Sums of squares for the gap of a 5-state chain with a matrix-product ground state

On an infinite chain with the states |0⟩, |1⟩, |2⟩, |3⟩, |4⟩, Ω has amplitudes ⋯A(s₁)A(s₂)⋯, where
A(0) = [[1,0,0], [0,0,0], [0,0,0]]
A(1) = [[0,0,1], [0,0,1], [1,0,0]]
A(2) = [[0,0,1], [0,0,1], [−1,1,0]]
A(3) = [[0,1,0], [1,0,0], [0,0,−1]]
A(4) = [[0,0,1], [0,0,−1], [0,1,0]]
In H = Σhᵢ, each h projects 2 adjacent sites on the kernel of their density matrix in Ω. Bound the bulk gap Δ.

All bounds are rounded outwards (lower ones down, upper ones up). The percentage width comes from the printed bounds.

The entries of A(s₁)A(s₂) give the 2-site states that occur in Ω:
(1,1): |00⟩ + |11⟩ − |12⟩ + |21⟩ − |22⟩ + |33⟩ + |41⟩ − |42⟩
(1,2): |03⟩ + |12⟩ + |14⟩ + |22⟩ + |24⟩ + |42⟩ + |44⟩
(1,3): |01⟩ + |02⟩ + |04⟩ − |13⟩ − |23⟩ + |31⟩ + |32⟩ − |34⟩ − |43⟩
(2,1): |11⟩ − |12⟩ + |21⟩ − |22⟩ + |30⟩ − |41⟩ + |42⟩
(2,2): |12⟩ + |14⟩ + |22⟩ + |24⟩ + |33⟩ − |42⟩ − |44⟩
(2,3): −|13⟩ − |23⟩ + |31⟩ + |32⟩ + |34⟩ + |43⟩
(3,1): |10⟩ − |20⟩ + |23⟩ − |31⟩ + |32⟩ + |43⟩
(3,2): |13⟩ − |23⟩ − |32⟩ − |34⟩
(3,3): |11⟩ + |12⟩ + |14⟩ − 2|24⟩ + |33⟩ + |41⟩ + |42⟩ − |44⟩
They span 9 of 25 dimensions. Products of length 2 span all 3×3 matrices and 3 sites have exactly 9 zero-energy states. So on any longer stretch those differ only by their end indices, and Ω is the infinite chain's only one. The range of h, split into the parts P that it does not mix, is the orthogonal complement, spanned by these vectors:
P₁: |40⟩
P₂: |00⟩ − |21⟩ + |30⟩; |11⟩ − |14⟩ + |22⟩; |12⟩ − |14⟩ + |21⟩; |00⟩ − |03⟩ + |14⟩ − |33⟩; |00⟩ + |03⟩ − |33⟩ − |44⟩; |00⟩ + |11⟩ − |21⟩ − |30⟩ − |41⟩; |14⟩ − |24⟩ − |41⟩ − |42⟩ + |44⟩; |00⟩ − |03⟩ − |11⟩ − |12⟩ + |22⟩ + |33⟩ + |42⟩
P₃: |01⟩ − |02⟩; |01⟩ − |04⟩; |10⟩ + |20⟩; |10⟩ − |13⟩ − |32⟩; |01⟩ + |04⟩ + |13⟩ + |34⟩; |10⟩ − |23⟩ − |31⟩ + |34⟩ − |43⟩; |01⟩ + |04⟩ − |10⟩ + |20⟩ − |31⟩ + |43⟩

The transfer map E(X) = ΣA(s)XA(s)ᵀ is [[1,0,0,1,3], [0,0,1,0,1], [0,1,0,0,1], [1,0,0,0,3], [2,−1,−1,2,1]] on X₁₁,X₁₂,X₂₁,X₂₂,X₃₃ and [[0,−1,0,2], [−1,0,0,0], [0,2,0,−1], [0,0,−1,0]] on X₁₃,X₂₃,X₃₁,X₃₂. From (x + 1)(x² + 1)(x² − 3)(x⁴ − 3x³ − 8x² + 5x + 3) = 0 its top eigenvalue is λ = 4.498, with left eigenvector L = [[1,−0.3831,0], [−0.3831,0.8181,0], [0,0,1.340]] and right R = [[1,0.2554,0], [0.2554,0.8181,0], [0,0,0.8934]]. The next in modulus is −1.97, so the correlation length is 1.21.

One site has density matrix [[0.083,0,0,−0.011,0], [0,0.190,−0.005,0,0.042], [0,−0.005,0.224,0,0.076], [−0.011,0,0,0.220,0], [0,0.042,0.076,0,0.283]]. A single mode Σₓe^(ikx)(Oₓ − ⟨O⟩)Ω is orthogonal to Ω, so Δ is at most its energy f/S, where f and S are the Fourier sums over all x of ⟨O₀†HOₓ⟩ and of the connected Cₓ = ⟨O₀†Oₓ⟩. Cₓ and S come from unrounded values. The 9 best distinct bounds from the |s⟩⟨t|, with k the best multiple of π/2 or π/3 for each O:
O | ⟨O⟩ | C₀, C₁, C₂ | f | k | S | Δ ≤
|1⟩⟨2| | −0.00483 | 0.224, −0.0145, 0.00777 | 0.26263 + 0.0091039 cos k | π | 0.27921 | 0.909
|1⟩⟨3| | 0 | 0.220, −0.0237, 0.0228 | 0.2745 + 0.003726 cos k | π | 0.3312 | 0.818
|2⟩⟨1| | −0.00483 | 0.190, −0.0145, 0.00777 | 0.1662 − 0.0006804 cos k | π | 0.2449 | 0.682
|2⟩⟨2| | 0.224 | 0.174, −0.0247, −0.00306 | 0.1752 − 0.02426 cos k | π | 0.2211 | 0.903
|3⟩⟨1| | 0 | 0.190, −0.0237, 0.0228 | 0.1980 + 0.006939 cos k | π | 0.3014 | 0.634
|3⟩⟨4| | 0 | 0.283, 0.0364, 0.0115 | 0.313 + 0.00661 cos k | 0 | 0.396 | 0.808
|4⟩⟨1| | 0.0420 | 0.188, 0.0212, −0.00509 | 0.1680 + 0.008913 cos k | 0 | 0.2215 | 0.799
|4⟩⟨2| | 0.0763 | 0.218, −0.0482, 0.0107 | 0.2057 − 0.05280 cos k | π | 0.3449 | 0.750
|4⟩⟨3| | 0 | 0.220, 0.0364, 0.0115 | 0.1855 + 0.007804 cos k | 0 | 0.3326 | 0.582
Optimizing a plane wave of one tensor B that replaces the A's on 1, 2, 3 sites (36, 180, 900 parameters, 6 s) gives Δ ≤ 0.152, 0.144, 0.143 at k = π.

Lower bounds. Let εₘ be the least nonzero level of m consecutive terms with open ends. Terms more than 1 apart commute, so their products are ≥ 0, and ‖h‖ ≤ 1. Squaring the block and adding its translates, as Knabe did, then gives Δ ≥ (mεₘ − 1)/(m − 1), which no length below makes positive. More flexibly, a semidefinite program makes Σᵢⱼhᵢhⱼ/(m − |i − j|) − γΣhᵢ/m + Y⊗1 − 1⊗Y ≥ 0 on the block, where Y acts on the excited states of m − 1 terms, within each class of strings that they connect. Over all translates Y cancels and only distant products are missing, so H² ≥ γH and Δ ≥ γ.
m | largest matrix | εₘ ≥ | unknowns in Y | γ | seconds
2 | 63 | 0.0994 | 65 | fails (≈ −0.37) | 0.1
3 | 313 | 0.1175 | 3423 | 0.111 | 12

What mattered at m = 3. Each version of that inequality is limited by a worst block state (uncertified), whose products at distance 0, 1, … add up to about the best γ, in units of its energy. With Y = 0 it has 2, 51, 47% of its energy on successive terms, whereas Y forces equal shares.
version | % of its energy in the leading parts of h | products by distance | γ
Y = 0 | P₃: 50, P₂: 39, P₁: 11 | 1.000, −1.328, 0.022 | none
no products beyond distance 1 | P₃: 54, P₂: 45, P₁: 1 | 1.000, −1.168 | none
full | P₃: 47, P₂: 47, P₁: 6 | 1.000, −0.961, 0.073 | 0.111
The best trial state puts 8, 46, 46% of its energy in P₁, P₂, P₃.

So 0.111 ≤ Δ ≤ 0.143, a width of 22% of the upper bound. A ring of 6 sites has gap 0.144 (uncertified), but these bounds are for the infinite chain.